The saturation field of a Heisenberg magnet on a graph of six sites and eight bonds

Site i has spin sᵢ and spin vector Sᵢ (ħ = 1). When −BΣᵢ Sᵢᶻ is added, the fully polarized state is a ground state exactly when B ≥ B*. Enclose B* for
  (a) H = S₁·S₂ + S₂·S₃ + S₂·S₄ + S₂·S₅ + S₂·S₆ + S₃·S₆ + S₄·S₅ + S₅·S₆, with spin 1 on sites 1, 2, 5 and 6; 1/2 on sites 3 and 4
  (b) H = S₁·S₂ + S₂·S₃ + S₂·S₄ + S₂·S₅ + S₂·S₆ + S₃·S₆ + S₄·S₅ + S₅·S₆, with spin 1 on site 1; 2 on sites 2, 3 and 4; 3/2 on sites 5 and 6
  (c) H = S₁·S₂ + S₂·S₃ + S₂·S₄ + S₂·S₅ + S₂·S₆ + S₃·S₆ + S₄·S₅ + S₅·S₆, with all spins 1/2
  (d) H = S₁·S₂ + S₂·S₃ + S₂·S₄ + S₂·S₅ + S₂·S₆ + S₃·S₆ + S₄·S₅ + S₅·S₆, with spin 1/2 on sites 1, 3, 4, 5 and 6; 1 on site 2

(a) Put nᵢ = sᵢ − Sᵢᶻ ≥ 0 and let J be the couplings. Counted from the polarized state, the energy is Σ Jnᵢnⱼ + Σ (B − Σⱼ Jsⱼ)nᵢ plus the transverse exchange. With |A|² = A†A, that exchange is the cross part of W/2, where
  W = (1/4)|4S₁⁺ + S₂⁺|² + (1/6)|S₂⁺ + 6S₃⁺ + S₆⁺|² + (1/6)|S₂⁺ + 6S₄⁺ + S₅⁺|² + (5/12)|S₂⁺ + 2S₅⁺ + 2S₆⁺|² + (2/3)|S₅⁺ − S₆⁺|².
The rest of W is Σ κᵢSᵢ⁻Sᵢ⁺, and Sᵢ⁻Sᵢ⁺ = nᵢ(2sᵢ + 1 − nᵢ) ≤ 2sᵢnᵢ. Both W and Σ Jnᵢnⱼ are nonnegative and can be dropped. So no number of flips lowers the energy once B ≥ Σⱼ Jsⱼ + κᵢsᵢ at every site:
site | Σⱼ Jsⱼ | κᵢ | field
1 | 1 | 4 | 5
2 | 4 | 1/4 + 1/6 + 1/6 + 5/12 = 1 | 5
3 | 2 | 6 | 5
4 | 2 | 6 | 5
5 | 5/2 | 1/6 + 5/3 + 2/3 = 5/2 | 5
6 | 5/2 | 1/6 + 5/3 + 2/3 = 5/2 | 5
So B* ≤ 5.

One magnon, made by Σ uᵢSᵢ⁻, lowers the energy if B < Σ Jsᵢsⱼ(uᵢ − uⱼ)²/Σ sᵢuᵢ². With u = (−1, 4, −1, −1, −1, −1),
  B* ≥ [4·5²]/[4·1² + 4²] = 5. The bounds meet, so B* = 5.

(b) Now
  W = (1/8)|8S₁⁺ + S₂⁺|² + (1/52)|4S₂⁺ + 13S₃⁺ + 4S₆⁺|² + (1/52)|4S₂⁺ + 13S₄⁺ + 4S₅⁺|² + (3/104)|3S₂⁺ + 8S₅⁺ + 8S₆⁺|² + (11/13)|S₅⁺ − S₆⁺|².
It is enough that B reach these fields:
site | Σⱼ Jsⱼ | κᵢ | field
1 | 2 | 8 | 10
2 | 8 | 1/8 + 4/13 + 4/13 + 27/104 = 1 | 10
3 | 7/2 | 13/4 | 10
4 | 7/2 | 13/4 | 10
5 | 11/2 | 4/13 + 24/13 + 11/13 = 3 | 10
6 | 11/2 | 4/13 + 24/13 + 11/13 = 3 | 10
So B* ≤ 10.

With u = (−1, 4, −1, −1, −1, −1),
  B* ≥ [16·5²]/[8·1² + 2·4²] = 10. The bounds meet, so B* = 10.

(c) Now
  W = (1/5)|5S₁⁺ + S₂⁺|² + (1/4)|S₂⁺ + 4S₃⁺ + S₆⁺|² + (1/4)|S₂⁺ + 4S₄⁺ + S₅⁺|² + (3/40)|2S₂⁺ + 5S₅⁺ + 5S₆⁺|² + (7/8)|S₅⁺ − S₆⁺|².
It is enough that B reach these fields:
site | Σⱼ Jsⱼ | κᵢ | field
1 | 1/2 | 5 | 3
2 | 5/2 | 1/5 + 1/4 + 1/4 + 3/10 = 1 | 3
3 | 1 | 4 | 3
4 | 1 | 4 | 3
5 | 3/2 | 1/4 + 15/8 + 7/8 = 3 | 3
6 | 3/2 | 1/4 + 15/8 + 7/8 = 3 | 3
So B* ≤ 3.

With u = (−1, 5, −1, −1, −1, −1),
  B* ≥ [(5/4)·6²]/[(5/2)·1² + (1/2)·5²] = 3. The bounds meet, so B* = 3.

(d) Now
  W = (1/5)|5S₁⁺ + S₂⁺|² + (1/4)|S₂⁺ + 4S₃⁺ + S₆⁺|² + (1/4)|S₂⁺ + 4S₄⁺ + S₅⁺|² + (3/40)|2S₂⁺ + 5S₅⁺ + 5S₆⁺|² + (7/8)|S₅⁺ − S₆⁺|².
It is enough that B reach these fields:
site | Σⱼ Jsⱼ | κᵢ | field
1 | 1 | 5 | 7/2
2 | 5/2 | 1/5 + 1/4 + 1/4 + 3/10 = 1 | 7/2
3 | 3/2 | 4 | 7/2
4 | 3/2 | 4 | 7/2
5 | 2 | 1/4 + 15/8 + 7/8 = 3 | 7/2
6 | 2 | 1/4 + 15/8 + 7/8 = 3 | 7/2
So B* ≤ 7/2.

With u = (−2, 5, −2, −2, −2, −2),
  B* ≥ [(5/2)·7²]/[(5/2)·2² + 5²] = 7/2 = 3.5. The bounds meet, so B* = 7/2 = 3.5.